Weighted cluster bounds for the Emery model on the Cu₂O₃ ladder

Spin-½ holes move on an infinite one-dimensional lattice with sites A, B, C, D and E in each cell. A and B are copper, and the rest oxygen. Each cell's bonds, with the far end's cell offset in brackets, are of two types:
  α (Cu–O): A–C, B–D, C–A(1), D–B(1)
  β (Cu–O): A–E, B–E
Coordination numbers are 3 for A and B, and 2 for C, D and E.

  H = −Σ_bonds t T_ij + Σ_sites [U d_i + ε n_i],

with T_ij = Σ_σ (c†_iσ c_jσ + h.c.), n_i = n_i↑ + n_i↓ and d_i = n_i↑ n_i↓. Here t = 1; U = 6, ε = 0 on A and B; U = 0, ε = 3 on C, D and E. There are n = 8/15 holes per site, or 8/3 per cell, and e is the ground-state energy per site. How well do clusters of 2 to 8 sites, and stars, bound e from below?

Bounds are rounded outwards (lower ones down, upper ones up), and levels are rounded down unless marked “about”. Unless stated otherwise, gaps and percentages come from the printed numbers.

Single bonds. Sharing each site's terms equally among its bonds writes H − μ Σ n_i, with μ = 0.9, as a sum of two-site operators h.
  α, 4 per cell (1 = A, 2 = C): h = −T_12 + 2 d_1 − 0.3 n_1 + 1.05 n_2. Its covalent and two ionic singlets form [[0.75, −√2, −√2], [−√2, 1.4, 0], [−√2, 0, 2.1]]. With N = 0 to 4 holes the lowest levels are 0, 0.375 − 0.025√2329 ≥ −0.8315, −0.8297, 2.125 − 0.025√1769 ≥ 1.0735 and 3.5.
  β, 2 per cell (1 = A, 2 = E): the same h as α.
A cell has ⟨Σ n_i⟩ = 8/3, so e ≥ [4 × (−0.8315) + 2 × (−0.8315) + 0.9 × 8/3]/5 = −0.5178.

Stars. Give each site its own terms, with μ = 1.5, and half of each of its bonds. Its neighbours then enter through a single orbital 2, with hopping ½√(Σt²).
  A and B: Σt² = 3 × 1², so h = −√0.75 T_12 + 6 d_1 − 1.5 n_1, with lowest levels 0, −0.75 − 0.25√21 ≥ −1.8957, −2.4022, 0.75 − 0.25√93 ≥ −1.6610 and 3 for N = 0 to 4.
  C and D: Σt² = 2 × 1², so h = −√0.5 T_12 + 1.5 n_1, with lowest levels 0, 0.75 − 0.25√17 ≥ −0.2808, 1.5 − 0.5√17 ≥ −0.5616, 2.25 − 0.25√17 ≥ 1.2192 and 3 for N = 0 to 4.
  E: Σt² = 2 × 1², so h = −√0.5 T_12 + 1.5 n_1, with lowest levels 0, 0.75 − 0.25√17 ≥ −0.2808, 1.5 − 0.5√17 ≥ −0.5616, 2.25 − 0.25√17 ≥ 1.2192 and 3 for N = 0 to 4.
So e ≥ [2 × (−2.4022) + 2 × (−0.5616) − 0.5616 + 1.5 × 8/3]/5 ≥ −0.4979.

Upper bounds come from trial states. Uncorrelated sites, filled at random so as to minimize just the on-site terms, have energy 0.4. A Hartree–Fock state (local spins up to 0.34, hardly any net spin) gives e ≤ −0.0978. Matrix-product states of bond dimension 16, 40 and 100 give e ≤ −0.1561, −0.1726 and −0.1769. A gap is the distance from a lower bound to −0.1769, relative to the energy 0.4 + 0.1769 = 0.5769 gained over the uncorrelated sites.

Anderson's clusters. Averaging a ground state over the lattice's symmetries keeps its energy and gives equivalent terms equal means. The equivalent sites are A ~ B and C ~ D. So if a cluster operator h has the same total coefficient, for each type of term, as one cell of H − μ Σ n_i, then 5e − (8/3)μ = ⟨h⟩, which is at least the lowest level λ of h over all sectors of particle number and Sᶻ. Each bound has its own best μ, and a cluster's means refer to a mixture of the lowest states of h with the right density. The table gives the lower bound on e when each total is shared equally, and when the shares are optimized. Sites are named by position, so B1 is site B of cell 1.
row | sites | shape | bonds | largest sector | equal weights | optimized | gap | seconds
(a) | A0 C0 E0 | path | 1α 1β | 9 | −0.4189 | −0.4189 | 42% | <0.1
(b) | A0 B0 C0 E0 | path | 1α 2β | 36 | −0.4688 | −0.4012 | 39% | 0.1
(c) | C0 A1 C1 E1 | star | 2α 1β | 36 | −0.3762 | −0.3762 | 35% | <0.1
(d) | A0 B0 C0 D0 E0 | path | 2α 2β | 100 | −0.3738 | −0.3738 | 34% | <0.1
(e) | C0 A1 B1 C1 E1 | tree | 2α 2β | 100 | −0.4174 | −0.3291 | 26% | 0.1
(f) | C0 D0 A1 B1 C1 E1 | tree | 3α 2β | 400 | −0.3563 | −0.3240 | 25% | 0.5
(g) | A0 C0 A1 B1 C1 E1 | tree | 3α 2β | 400 | −0.3497 | −0.2684 | 16% | 0.6
(h) | C0 D0 A1 B1 C1 D1 E1 | tree | 4α 2β | 1225 | −0.3021 | −0.3021 | 22% | 0.5
(i) | A0 C0 A1 B1 C1 E1 A2 | tree | 4α 2β | 1225 | −0.3046 | −0.2455 | 12% | 1
(j) | A0 B0 C0 D0 E0 A1 B1 E1 | 8-ring | 4α 4β | 4900 | −0.2816 | −0.2816 | 18% | 2
(k) | A0 C0 D0 A1 B1 C1 D1 E1 | tree | 5α 2β | 4900 | −0.3192 | −0.2626 | 15% | 11
With equal weights (b), (e) and (k) each lose to some smaller cluster. Optimized, (g) with 6 sites beats every equal-weight row. At equal size, optimized (k) beats (j) despite having fewer bonds.

Number the sites as listed, from 1. Row (b) has bonds α 13, β 14 24. Its optimized weights, at μ = 0.94, round to
  h = −4 T_13 − 1.41 T_14 − 0.59 T_24 + 11.24 d_1 + 0.76 d_2 + 4.12 n_3 + 2.06 n_4 − 1.57 n_1 − 0.31 n_2.
With 0, 1, 2, … holes the lowest levels are about 0.00, −3.90, −4.511, −4.516, −4.12, −1.65, 0.84, 8.68, 20.60. The proved minimum gives e ≥ [−4.5164 + 0.94 × 8/3]/5 ≥ −0.4020. A separate certificate, not shown, has less rounded coefficients, and its own minimum over all particle numbers gives −0.4012.

Row (f) has bonds α 13 24 35, β 36 46. Its optimized weights, at μ = 0.94, round to
  h = −3.71(T_13 + T_35)/2 − 0.29 T_24 − 1.19 T_36 − 0.81 T_46 + 10.69 d_3 + 1.31 d_4 + 3.94(n_1 + n_5)/2 + 0.18 n_2 + 2.06 n_6 − 1.68 n_3 − 0.2 n_4.
The levels are about 0.00, −3.27, −3.99, −4.126, −4.133, −3.72, −3.00, −1.03, 0.94, 3.35, 5.80, 10.56, 20.60. The proved minimum gives e ≥ [−4.1326 + 0.94 × 8/3]/5 ≥ −0.3252. A separate certificate with less rounded coefficients gives −0.3240.

Row (g) has bonds α 12 23 35, β 36 46. Its optimized weights, at μ = 1.26, round to
  h = −1.13 T_12 − 1.98 T_23 − 0.89 T_35 − 1.39 T_36 − 0.61 T_46 + 1.38 d_1 + 9.86 d_3 + 0.76 d_4 + 2.99 n_2 + 0.49 n_5 + 1.74 n_6 − 0.21 n_1 − 2.24 n_3 − 0.07 n_4.
The levels are about 0.00, −3.47, −4.41, −4.701, −4.702, −4.33, −3.90, −2.87, −1.56, 0.98, 3.67, 8.70, 17.40. The proved minimum gives e ≥ [−4.7022 + 1.26 × 8/3]/5 ≥ −0.2685. A separate certificate with less rounded coefficients gives −0.2684.

Row (i) has bonds α 12 23 35 57, β 36 46. In its certificate, at μ = 1.35, h is the sum over rows of the coefficient times the average of the operators.
operators | equal share | mean at equal shares (uncertified) | optimized coefficient, rounded
T_ij on α bonds, total −4:
  T_12, T_57 | 1/2 | 0.81 | −1.23
  T_23, T_35 | 1/2 | 0.81 | −2.77
T_ij on β bonds, total −2:
  T_36 | 1/2 | 0.81 | −1.39
  T_46 | 1/2 | 0.81 | −0.61
d_i on A and B, total 12:
  d_1, d_7 | 1/2 | 0.02 | 1.37
  d_3 | 1/4 | 0.12 | 9.94
  d_4 | 1/4 | 0.02 | 0.69
n_i on A and B, total −2.7:
  n_1, n_7 | 1/2 | 0.85 | −0.27
  n_3 | 1/4 | 0.90 | −2.3
  n_4 | 1/4 | 0.85 | −0.13
The terms that leave no choice add 3.3(n_2 + n_5)/2 + 1.65 n_6.
The levels are about 0.00, −3.46, −4.24, −4.54, −4.828, −4.828, −4.69, −4.23, −3.53, −1.62, 0.30, 2.22, 4.15, 8.01, 16.50. The proved minimum gives e ≥ [−4.8280 + 1.35 × 8/3]/5 = −0.2456. A separate certificate with less rounded coefficients gives −0.2455. Equal weights let ⟨d_3⟩ exceed ⟨d_4⟩ by 0.10, and the optimum brings both to about 0.05.

Reweighting (i) gains 0.0591, or 46% of its gap at equal weights. By the unrounded bounds of separate runs, reweighting only d_i gives 29% of that gain, only n_i gives 1% and only T_ij gives under 1%. Reweighting all but d_i gives 1%, all but n_i gives 54% and all but T_ij gives 47%.

The gap 0.0686 of (i) splits among the terms of H by the difference of their uncertified means:
term | coefficient per site | mean in the bound | in the best trial state | part of the gap
T_ij on α bonds | −0.8 | 0.7874 | 0.7157 | 0.057
T_ij on β bonds | −0.4 | 0.7874 | 0.7423 | 0.018
d_i on A and B | 2.4 | 0.0546 | 0.0595 | 0.012
n_i on C and D | 1.2 | 0.3157 | 0.3003 | −0.018
n_i on E | 0.6 | 0.3157 | 0.3155 | −0.0001

Result: −0.2455 ≤ e ≤ −0.1769, a gap of 12%. The lower bound comes from the separate certificate for row (i). The best mean-field energy found, −0.0978, is too high by 0.0791 to 0.1477.